Temple's bound with a proved gap for an 11-site piece of the square lattice in the Hubbard model

The sites, with one orbital each, lie on a square grid:

     1
 2   3   4   5
 6   7   8   9
        10  11

The 14 nearest-neighbour bonds are 2–3–4–5, 6–7–8–9, 10–11, 1–3, 2–6, 3–7, 4–8, 5–9, 8–10 and 9–11. The Hamiltonian is H = −t Σ hᵢⱼ + Σ εᵢnᵢ + U Σ nᵢ↑nᵢ↓, where hᵢⱼ = Σσ (c†ᵢσ cⱼσ + h.c.) hops along a bond. Here t = 1 and U = 0.5, so energies are in units of t. The site energy εᵢ is 1 on site 4, and 0 elsewhere.

With seven electrons and total spin 1/2, this finite lattice model has 29,040 multiplets, with energies E₀ ≤ E₁ ≤ …. We bound E₀ from both sides, using only products of the Hamiltonian with vectors.

Bounds are rounded outwards: lower ones (including Temple's ρ) down, and upper ones (the mean energies) up. Differences and percentages come from the printed numbers.

Temple's inequality says that a state with mean energy m and variance σ² gives E₀ ≥ m − σ²/(ρ − m), provided that m < ρ ≤ E₁. It follows from ⟨(H − E₀)(H − ρ)⟩ ≥ 0. A Ritz value for E₁ is an upper bound, so it can't serve as ρ. But the repulsion is positive, so no level Eⱼ falls as U grows, and at U = 0 all are known. The one-electron levels are −2.7256, −1.9755, −0.9573, −0.6461, −0.5644, 0.1520, 0.6264, 0.6572, 1.4130, 1.9759 and 3.0444. Listing their occupations from the lowest up, the free doublets begin:

level | occupations | energy
E₀ | 2221 | −11.9629
E₁ | 22201 | −11.8812
E₂ | 2212 | −11.6517
E₃–E₄ | 22111 | −11.5700
E₅ | 22102 | −11.4883
E₆ | 22021 | −11.2588

The free E₁ gives ρ = −11.882, but at U = 0.5 the best trial state has m = −11.426424, which is above it. So start from E₆ ≥ −11.259 and raise U in steps, with the start and the steps planned from the numerical low spectrum up to the final U. Eⱼ ≥ x means that at most j levels lie below x, so finding i of them in a window under x leaves at most j − i below the window, there and at all larger U. Residuals verify each value to 10⁻⁴ (0.4 s in all, without the planning).

U | known | eigenvalues found below that | conclusion
0.15 | E₆ ≥ −11.259 | −11.3080 | E₅ ≥ −11.309
0.2 | E₅ ≥ −11.309 | −11.3318, −11.3626 | E₃ ≥ −11.363
0.25 | E₃ ≥ −11.363 | −11.3706 | E₂ ≥ −11.371
0.45 | E₂ ≥ −11.371 | −11.4025 | E₁ ≥ −11.403

So ρ = −11.403 is valid at U = 0.5, whereas such a chain from E₃ or E₅ is estimated to end near −11.61 or −11.56. The trial states are Lanczos vectors grown from the free ground doublet, which has Σ⟨nᵢ↑nᵢ↓⟩ = 0.061 + 0.042 + 0.204 + 0.039 + 0.189 + 0.135 + 0.087 + 0.085 + 0.104 + 0.131 + 0.067 = 1.144, and so m ≈ −11.9629 + 0.5×1.144. The tridiagonal matrix begins with −11.39, −5.77, −4.67, −3.89, −1.51 on its diagonal and 0.40, 2.36, 3.10, 4.03 beside it. Lehmann's bound is Temple's for the vector of the same Krylov space that makes it highest. Widths are shares of the 0.0364 that m gains in all.

Lanczos steps | m ≥ E₀ | σ² | ρ − m | Temple | width | Lehmann | width
0 | −11.390 | 0.157 | −0.013 | no bound | – | no bound | –
1 | −11.4183 | 0.0274 | 0.0153 | −13.21 | 4922% | −13.00 | 4345%
2 | −11.423 | 0.00788 | 0.020 | −11.82 | 1091% | −11.73 | 843%
3 | −11.4243 | 0.00369 | 0.0213 | −11.60 | 483% | −11.54 | 318%
4 | −11.4249 | 0.00223 | 0.0219 | −11.53 | 289% | −11.477 | 143%
6 | −11.425 | 0.00110 | 0.022 | −11.475 | 137% | −11.444 | 52%
8 | −11.4257 | 0.000582 | 0.0227 | −11.452 | 72% | −11.4336 | 22%
10 | −11.4258 | 0.000422 | 0.0228 | −11.445 | 53% | −11.4300 | 12%
12 | −11.4259 | 0.000366 | 0.0229 | −11.442 | 44% | −11.4287 | 7.7%
15 | −11.4261 | 0.000252 | 0.0231 | −11.438 | 33% | −11.4277 | 4.4%
20 | −11.42631 | 0.000156 | 0.02331 | −11.4331 | 19% | −11.42705 | 2.0%
25 | −11.42641 | 0.0000513 | 0.02341 | −11.4287 | 6.3% | −11.42676 | 0.96%
30 | −11.426424 | 0.0000025 | 0.023424 | −11.42654 | 0.32% | −11.426469 | 0.12%

Taking E₀ ≈ −11.426424, after three steps the upper bound is off by 0.0021 and Temple's by 0.17. The inequality allows the admixed states to sit at ρ, 0.0234 above E₀, while their typical excitation energy σ²/(m − E₀) is 0.00369/0.0021 ≈ 1.8. The numerical E₁ ≈ −11.353 in place of ρ would narrow Temple's last bracket by a factor of 3.13. Temple's last bound is −11.42654, and Lehmann's best gives −11.426469 ≤ E₀ ≤ −11.426424. This doublet is nondegenerate, with the next at least 0.023424 higher.